Two qubits with XX coupling, and one mode with bond coupling

With Pauli matrices X, Y, Z and an untruncated oscillator a, in units of a's quantum,
H = Z₁ + Z₂ + X₁X₂ + a†a + 0.6X₁X₂(a + a†).
Bound the ground energy E from below, by sums of squares and by constraints on the ground state's moments.

Bounds are rounded outwards (lower ones down, upper ones up). Gaps and percentages come from the printed numbers, unless stated otherwise.

H is real and commutes with Z₁Z₂ and the relabelling (2 → 1, 1 → 2). A Ritz state with up to 8 quanta gives E ≤ −2.37472325, which is S ≈ 0.139 below the uncoupled level at −2.236. Dropping the square A†A with A = 0.6X₁X₂ + a leaves −0.36 + Z₁ + Z₂ + X₁X₂, so E ≥ −2.5961, a gap of 1.6 S.

Any other squares A†A may be dropped too, if what remains acts on the qubits alone. Letting A combine a, a† and qubit operators of the same symmetry gives −2.3780, closing 99% of that gap. Further terms in A, the best pair first, with the runners-up in brackets:
X₁X₂a and X₁X₂a†: −2.37548, 99.7% closed (in their place, the pair with Y₁Y₂a would reach about −2.37548 and that with (Z₁a + Z₂a) −2.37800).

Pruned and rounded, such a certificate is H = R + Σ Qᵢⱼvᵢ†vⱼ, with Q positive semidefinite and given by its lower triangle:
v = (1, Z₁ + Z₂, X₁X₂, a, a†, X₁X₂a, X₁X₂a†),
Q = [1.249; 0.5, 0.206; 0.469, 0.202, 0.235; −0.245, −0.061, −0.016, 0.406; 0.152, 0.061, 0.058, −0.034, 0.019; 0.307, 0.104, −0.014, −0.031, 0.031, 0.521; 0.251, 0.104, 0.107, −0.031, 0.031, 0.034, 0.054].
Expanding reproduces H's terms with oscillators, here up to adjoints and relabelling:
X₁X₂a: 0.307 + 0.251 − 0.016 + 0.058 = 0.6
a†a: 0.406 + 0.019 + 0.521 + 0.054 = 1
a: −0.245 + 0.152 − 0.014 + 0.107 = 0
Z₁a: −0.061 + 0.061 = 0
iX₁Y₂a: 0.104 − 0.104 = 0
a²: −0.034 + 0.034 = 0
X₁X₂a²: −0.031 + 0.031 = 0
X₁X₂a†a: −2·0.031 + 2·0.031 = 0
What remains is R = −1.969 − 0.412Z₁Z₂, whose lowest eigenvalue gives E ≥ −2.381. This short version closes 97% of the first gap.

Allowing every A that is linear in the oscillator is the same as minimizing ⟨H⟩ over moments of degree 2 with all ⟨A†A⟩ ≥ 0, and gives −2.374759. An eigenstate also has ⟨[H, O]⟩ = 0, which that optimum violates. Of the most violated cases, these four gain most, with shares from unrounded bounds:
[H, X₁X₂a²] = −1.2a − 2X₁X₂a² + 2i(X₁Y₂a² + Y₁X₂a²) has the mean −0.0035. Imposed alone, it closes 2.8% of what is left.
[H, Y₁Y₂a²] = 1.2Z₁Z₂a − 2i(X₁Y₂a² + Y₁X₂a²) − 2Y₁Y₂a² has the mean 0.0035. Imposed alone, it closes 2.8% of what is left.
[H, Z₁a] = −0.6iY₁X₂ − Z₁a − 2iY₁X₂a − 1.2i(Y₁X₂a² + Y₁X₂a†a) has the mean 8.6e-4. Imposed alone, it closes under 1% of what is left.
[H, iX₁Y₂a] = −0.6Z₂ − 2Z₂a + 2(X₁X₂a − Y₁Y₂a) − iX₁Y₂a − 1.2(Z₂a² + Z₂a†a) has the mean 9.5e-4. Imposed alone, it closes under 1% of what is left.
A ground state has ⟨O†[H, O]⟩ ≥ 0 as well, since O cannot lower its energy. One case limits the fourth moment:
O = a²: ⟨1.2X₁X₂a†²a + 2a†²a²⟩ ≤ 0.

In the table O runs over the products whose commutator fits the degree, and ⟨Oᵢ†[H, Oⱼ]⟩ is a positive matrix.
constraints | moments | lower bound | gap/S | time
degree 2: squares | 21 | −2.374759 | 2.6e-4 | 10 ms
and [H, O] | 21 | −2.374737 | 9.9e-5 | 20 ms
and O†[H, O] | 21 | −2.374737 | 9.9e-5 | 40 ms
degree 4: squares alone | 50 | −2.374759 | 2.6e-4 | 30 ms
and O†[H, O] for O = a² | 50 | −2.3747246 | 9.7e-6 | 30 ms
and [H, O] | 50 | −2.37472391 | 4.7e-6 | 30 ms
and O†[H, O] | 50 | −2.37472327* | 1.4e-7 | 90 ms
*Proved, but the solver was too inaccurate to tell whether these constraints give more.
Squares of degree 4 alone gain nothing, as their quartic terms cannot cancel. The solver's residuals are bounded with the ground state's ‖aᵏψ‖ ≤ 0.6ᵏ, which follows from taking those powers for O. Maximizing ⟨H⟩ under the last row's constraints gives E ≤ −2.3747232 with no trial state.

With ⟨H⟩ held below the Ritz bound, the sixth row encloses these moments of the equal mixture of ground states:
moment | first row's optimum (uncertified) | proved
⟨Z₁⟩ | −0.821 | [−0.8211, −0.8210]
⟨X₁X₂⟩ | −0.541 | [−0.5410, −0.5409]
⟨X₁X₂a⟩ | −0.257 | [−0.2566, −0.2565]
⟨a²⟩ | 0.154 | [0.1539, 0.1540]
⟨a†a⟩ | 0.116 | [0.1162, 0.1163]